The size of the ground state of the log-cosh potential, from energies alone

In the continuum in three dimensions, H = −∇² + V(r) (ħ = 1, mass ½), with V(r) = 20 ln(cosh(r)). Without its wavefunction, bound the ground state's kinetic energy ⟨T⟩, ⟨r²⟩, ⟨1/r⟩, the density at the origin, and the polarizability α, defined by the second-order shift −½αF² under a potential Fz. Each gap is relative to the middle of its interval.

Bounds are rounded outwards (lower ones down, upper ones up), and the least transition energy Δ is rounded down. Gaps and other percentages come from the printed numbers.

Validated node counts give 8.939843 < E < 8.939844 for the ground state, and put the lowest p level above 14.570251. So every dipole transition costs at least Δ = 5.6304. The Thomas–Reiche–Kuhn sum Σ(Eₙ − E)|⟨n|z|0⟩|² = 1 then gives ⟨r²⟩ ≤ 3/Δ ≤ 0.53283 and ⟨T⟩ ≥ 3Δ/4 ≥ 4.2228 (Bertlmann–Martin).

For any f, the ground-state energy E(δ) of H + δf is concave in δ, with slope ⟨f⟩ at 0. So ⟨f⟩ lies between (E(δ) − E)/δ and (E − E(−δ))/δ, which need only lower bounds on E(±δ) and the upper bound on E. A numerical wavefunction was used to choose the size of δ, but any δ gives valid bounds.

For f = T, which changes the mass:
δ | E(δ) above | lower | E(−δ) above | upper | gap
0.1 | 9.3516 | 4.11 | 8.5046 | 4.36 | 5.9%
0.02 | 9.023965 | 4.206 | 8.854789 | 4.253 | 1.1%
0.004 | 8.956741 | 4.224 | 8.922907 | 4.235 | 0.26%

For f = r², H − δf is unbounded below, which gives no upper bound:
δ | E(δ) above | lower
1 | 9.4550 | 0.515
0.2 | 9.045618 | 0.5288
0.04 | 8.961115 | 0.53177

For f = 1/r:
δ | E(δ) above | lower | E(−δ) above | upper | gap
0.2 | 9.31842 | 1.892 | 8.55474 | 1.926 | 1.8%
0.04 | 9.016073 | 1.9057 | 8.863352 | 1.9123 | 0.35%
0.008 | 8.955110 | 1.9082 | 8.924565 | 1.9099 | 0.089%

For f = V′ = 20 sinh(r)/cosh(r):
δ | E(δ) above | lower | E(−δ) above | upper | gap
0.02 | 9.161695 | 11.092 | 8.717161 | 11.135 | 0.39%
0.004 | 8.984279 | 11.1087 | 8.895373 | 11.1178 | 0.082%
0.0008 | 8.948733 | 11.1112 | 8.930951 | 11.1163 | 0.046%

From ⟨T⟩ ≤ 4.235, Heisenberg's inequality gives ⟨r²⟩ ≥ 2.25/⟨T⟩ ≥ 0.53128, and its Coulomb version gives ⟨1/r⟩ ≤ √⟨T⟩ ≤ 2.0580. The first is exact for a Gaussian and the second for an exponential. At the uncertified true values, ⟨T⟩ ≈ 4.2292, ⟨r²⟩ ≈ 0.53254 and ⟨1/r⟩ ≈ 1.9090, these two inequalities miss by 0.098% and 7.7%, while the sum rule misses ⟨r²⟩ by 0.054% and ⟨T⟩ by 0.15%.

Altogether 0.53177 ≤ ⟨r²⟩ ≤ 0.53283. Since α = 2Σ|⟨n|z|0⟩|²/(Eₙ − E), Cauchy–Schwarz with the sum rule gives α ≥ ⟨r²⟩²/4.5 ≥ 0.06283 (Kirkwood), and replacing each denominator by Δ gives α ≤ 2⟨r²⟩/(3Δ) ≤ 0.06309. By Schwinger's identity, |ψ(0)|² = ⟨V′⟩/(4π) is between 0.88420 and 0.88461.

The same steps for other parameters, each with its own small δ:
- V = 0.5 ln(cosh(r)) has Δ = 0.62477 and 0.4685 ≤ ⟨T⟩ ≤ 0.4743, so 4.743 ≤ ⟨r²⟩ ≤ 4.802, which miss the uncertified 4.7827 by 0.83% and 0.40%. Concavity gives ⟨r²⟩ ≥ 4.776, so 5.06 ≤ α ≤ 5.13.
- V = 3 ln(cosh(r)) has Δ = 1.8972 and 1.422 ≤ ⟨T⟩ ≤ 1.433, so 1.570 ≤ ⟨r²⟩ ≤ 1.582, which miss the uncertified 1.5782 by 0.52% and 0.24%. Concavity gives ⟨r²⟩ ≥ 1.575, so 0.551 ≤ α ≤ 0.556.